Blume–Capel model on the hcp lattice, with J₁, J₁′ and D

The infinite hcp lattice consists of the integer points (x, y, z) with x − y ≡ 0 mod 3 for even z and x − y ≡ 1 mod 3 for odd z, with metric R² = x² + xy + y² + 2z². Each site has a spin S = 0 or ±1, and H = Σ J SᵢSⱼ + Σ D Sᵢ², counting each pair once, with couplings labelled by symmetry class.

class | R² | example | pairs per site
1 | 3 | (0,0,0) to (1,1,0), Δz = 0 | 3
1′ | 3 | (0,0,0) to (1,0,1), Δz = ±1 | 3

Bound the ground-state energy per site, E₀, for (J₁, J₁′, D) = (4, −1, 4), (1, −1, 1), (2, −1, 4) and (3, 1, 1).

With spatial averages Q = ⟨S²⟩ and C = ⟨SᵢSⱼ⟩, the energy per site is E = 3J₁C₁ + 3J₁′C₁′ + DQ. An inequality that holds in every state of a small cluster can be averaged over all the cluster's symmetry images. That makes it a linear constraint on these moments in any configuration, periodic or not. Below, a, b, c, … are the values on a cluster's sites, in order, and brackets give the classes of their pairs. Each step adds a constraint that the last optimum violates, and minimizes E again. The steps were picked from a wider search, with the final certificate known.

For (4, −1, 4), E = 4Q + 12C₁ − 3C₁′. Term by term, E ≥ −15 at the moments (Q, C₁, C₁′) = (0, −1, 1).
On the pair a (0,0,0), b (1,0,1) [in class 1′], the integer N = a−b has ⟨N⟩ = 0 and ⟨N²⟩ = 2Q − 2C₁′, so N(N−1) ≥ 0 gives L₁ = Q − C₁′ ≥ 0. It was −1 at the last optimum; now linear programming gives E ≥ −12 at (0, −1, 0).
On (0,0,0), (1,1,0) [in class 1], a² + b² + 2ab ≥ 0 in all 3² states, so L₂ = Q + C₁ ≥ 0. It was −1; now E ≥ −11 at (1, −1, 1).
On the equilateral triangle a (0,0,0), b (1,1,0), c (1,0,1) [ab in class 1; ac, bc in 1′], (a+b−2c)(a+b−2c−1) ≥ 0 gives L₃ = 3Q + C₁ − 4C₁′ ≥ 0. It was −2; now E ≥ −19/2 at (1, −1, 1/2).
On (0,0,0), (1,1,0), (−1,2,0) [all pairs in class 1], ab + ac + bc ≥ −1 in all 3³ states, so L₄ = 1 + 3C₁ ≥ 0. It was −2; now E ≥ −19/6 at (1/3, −1/3, 1/6).
On the sites of L₄, a² + b² + c² + 2ab + 2ac + 2bc ≥ 0 in all 3³ states, so L₅ = Q + 2C₁ ≥ 0. It was −1/3; now E ≥ −31/12 at (2/3, −1/3, 5/12).
On the regular tetrahedron a (2,−1,0), b (0,0,0), c (1,1,0), d (1,0,1) [ab, ac, bc in 1; ad, bd, cd in 1′], a² + b² + c² + 2ab + 2ac − ad + 2bc − bd − cd ≥ 0 in all 3⁴ states, so L₆ = Q + 2C₁ − C₁′ ≥ 0. It was −5/12; now E ≥ −4/3 at (2/3, −1/3, 0).
The certificate is E + 4/3 = (4/3)L₄ + L₅ + 3L₆, in which no term is negative. From above, a search of periodic cells suggests S = −1 where 2x + 3z ≡ 0, 3 mod 6; S = +1 for 4, 5; otherwise S = 0 (6-site cell). Per cell SᵢSⱼ sums to −6 over 18 and 0 over 18 pairs, which matches the optimum, so E₀ = −4/3.
Relative to the ordering energy (a uniformly random configuration’s energy minus this one’s), 8/3 + 4/3 = 4, the gap went 342%, 267%, 242%, 204%, 46%, 31%, 0, and dropping one constraint reopens it to 17% (L₄), 8.3% (L₅) or 31% (L₆). For general couplings the multipliers are (3J₁ − 2D)/3 on L₄, 3J₁′ + D on L₅ and −3J₁′ on L₆. Varying J₁′ alone, the proof holds for −4/3 ≤ J₁′ ≤ 0. Below −4/3 the structure is beaten by S = −1 where x + y + z ≡ 0 mod 2; otherwise S = +1 (4-site cell), with moments (1, −1/3, 1/3).

For (1, −1, 1), E = Q + 3C₁ − 3C₁′. With L₁ to L₆, E ≥ −11/7 at (1, −1/7, 5/7).
On the sites of L₃, ab − ac − bc ≥ −1 in all 3³ states, so L₇ = 1 + C₁ − 2C₁′ ≥ 0. It was −4/7; now E ≥ −1 at (7/11, −1/11, 5/11).
The certificate is E + 1 = L₆ + L₇. Take S = −1 where x + y + z ≡ 0 mod 2; otherwise S = +1 (4-site cell). Per cell SᵢSⱼ sums to −4 over 12 and 4 over 12 pairs, and the moments are (1, −1/3, 1/3), so E₀ = −1.
Relative to the ordering energy, 2/3 + 1 = 5/3, the gap went 34%, 0, and dropping one constraint reopens it to 21% (L₆) or 34% (L₇). The simpler choice of S = 0 everywhere has moments (0, 0, 0), so the certificate's nonzero term is L₇ = 1, and it lies 1 above the lower bound.

For (2, −1, 4), E = 4Q + 6C₁ − 3C₁′. With L₁ to L₇, E ≥ 0 at (0, 0, 0).
The certificate is E = 3L₆ + Q. Take S = 0 everywhere. Per cell SᵢSⱼ sums to 0 over 6 and 0 over 6 pairs, which matches the optimum, so E₀ = 0.
Relative to the ordering energy, 8/3, dropping one constraint reopens the gap to 19% (L₆). For general couplings the multipliers are (3J₁ + 6J₁′)/2 on L₅, −3J₁′ on L₆ and (2D − 3J₁)/2 on Q. Varying J₁′ alone, the proof holds for −1 ≤ J₁′ ≤ 0.

For (3, 1, 1), E = Q + 9C₁ + 3C₁′. With L₁ to L₇, E ≥ −16/3 at (2/3, −1/3, −1).
On the sites of L₃, a² + b² + 2c² + 2ab + 3ac + 3bc ≥ 0 in all 3³ states, so L₈ = 2Q + C₁ + 3C₁′ ≥ 0. It was −2; now E ≥ −11/3 at (1, −1/3, −5/9).
On the sites of L₃, ab + ac + bc ≥ −1 in all 3³ states, so L₉ = 1 + C₁ + 2C₁′ ≥ 0. It was −4/9; now E ≥ −10/3 at (2/3, −1/3, −1/3).
On the sites of L₆, a² + b² + c² + 2ab + 2ac + ad + 2bc + bd + cd ≥ 0 in all 3⁴ states, so L₁₀ = Q + 2C₁ + C₁′ ≥ 0. It was −1/3; now E ≥ −3 at (1, −1/3, −1/3).
The certificate is E + 3 = L₄ + 3L₁₀ + 2(1 − Q). Take S = −1 where x + y ≡ 0 mod 2; otherwise S = +1 (4-site cell). Per cell SᵢSⱼ sums to −4 over 12 and −4 over 12 pairs, which matches the optimum, so E₀ = −3.
Relative to the ordering energy, 2/3 + 3 = 11/3, the gap went 64%, 18%, 9.1%, 0, and dropping one constraint reopens it to 14% (L₄) or 9.1% (L₁₀). As C₁′ = −1/3 − (2/3)L₄ + L₁₀ + (1 − Q), any configuration within ε of E₀ has −1/3 − (2/3)ε ≤ C₁′ ≤ −1/3 + (1/2)ε.

The searches whose results were kept took 0.2 s.